A spin-3 Bose gas with collision energies 0, 0, 5, 7: bounds for all particle numbers

N bosons of spin f = 3 share one spatial mode, so each has 7 states. With n_F the number of pairs of total spin F = 0, 2, 4, 6,
H = 5 n₄ + 7 n₆.
Bound the ground-state energy E_N for every N, and the energy per pair e = lim 2E_N/N².

Bounds are rounded outwards (lower ones down, upper ones up). Gaps and percentages come from the printed numbers.

The energy per pair is linear in the fractions x_F of pairs with each F, and any condensate bounds it from above. In one Zeeman state the x_F are squared Clebsch–Gordan coefficients, and the energies are about 7 for |3⟩, 6.091 for |2⟩, 4.481 for |1⟩ and 4.199 for |0⟩. The lowest has x = (1/7, 4/21, 18/77, 100/231). Among all superpositions of two Zeeman states, the following have the two lowest interior minima. The state √p |3⟩ + √(1 − p) |−3⟩ has 7 p² + 7 (1 − p)² + (277/231) p(1 − p), which is 3511/924 ≤ 3.800 at p = 1/2. The state √p |1⟩ + √(1 − p) |−1⟩ has (345/77) p² + (345/77) (1 − p)² + (535/77) p(1 − p), which is 175/44 ≤ 3.978 at p = 1/2. A search over all 7 amplitudes finds nothing below the best of these, so e ≤ 3.800, with x ≈ (0.143, 0.298, 0.058, 0.501).

For k = 1, …, 6, the rank-k multipole's square, N + 2 Σ R_k(F) n_F with the 6j symbol R_k(F) = 7{3 3 F; 3 3 k}, isn't negative. So G_k = Σ R_k(F) x_F ≥ −1/(N − 1), which tends to 0. Minimizing over the x_F under such conditions bounds e from below. Start from e ≥ 0 at x₀ = 1, and each time impose the violated one that gains most.
1. G₁ = (−12 x₀ − 9 x₂ − 2 x₄ + 9 x₆)/12 is −1 there. Imposing G₁ ≥ 0 gives e ≥ 3.500, at x₂ = 1/2 and x₆ = 1/2. In its place, G₃ (which was −1.0) would give no gain and G₅ (which was −1.0) would give no gain.
2. G₄ = (198 x₀ − 99 x₂ + 97 x₄ + 9 x₆)/198 is −5/22 there. Imposing G₄ ≥ 0 gives e ≥ 3.666, at x₀ = 1/7, x₂ = 1/3 and x₆ = 11/21.
All 6 now hold. As Σ x_F = 1,
5 x₄ + 7 x₆ = 11/3 + (22/5) G₁ + (11/15) G₄ + (461/270) x₄,
so for every N, (11/3) N(N − 1) − (77/15) N ≤ 2E_N ≤ (3511/924) N(N − 1).

Unrounded, the best condensate has G₁ = 0, G₂ ≈ 0.42, G₃ = 0, G₄ ≈ 0.045, G₅ = 0, G₆ ≈ 0.27. With its energy rounded up to 3.800, the excess of 0.134 over 3.666 comes from the certificate's terms (multiplier times value in the unrounded state), led by (461/270)·0.0584 for x₄ (74%) and (11/15)·0.0455 for G₄ (25%). The other 1% is rounding.

Any q of the bosons have at least the q-particle ground energy, so that energy per pair also bounds e. It can be taken for the plain H, or after subtracting the best multiples of the G_k.
q | levels | e ≥, plain | e ≥, with G_k | gap | time
2 | 4 | 0.000 | 3.666 | 13% | <1 ms
3 | 8 | 2.286 | 3.696 | 9.8% | 70 ms
4 | 18 | 2.286 | 3.714 | 8.1% | 0.2 s
6 | 58 | 2.865 | 3.739 | 5.8% | 0.2 s
8 | 151 | 3.131 | 3.757 | 4.1% | 0.3 s
12 | 676 | 3.371 | 3.770 | 2.8% | 1 s
Gaps are shares of 34/7 − 3.800, the gain over the mean pair energy. So 3.770 ≤ e ≤ 3.800, with the lower bound from the row q = 12, whose own certificate isn't printed. With the energy capped at that upper bound, the linear program proves that the optimal condensate has 0.104 ≤ x₀ and a spin per boson, √(12 G₁), of at most 0.61.

At finite N, the bounds on E_N are:
N | ≥ (same certificate) | ≥ (linear program at this N) | ≤ (diagonalization) | ≤ (condensate)
8 | 82.1 | 82.1 | 87.7 | 106.4
9 | 108.9 | 108.9 | 118.0 | 136.8
12 | 211.2 | 211.2 | 222.6 | 250.8
16 | 398.9 | 398.9 | 418.3 | 456.0
24 | 950.4 | 950.4 | 992.0 | 1048.8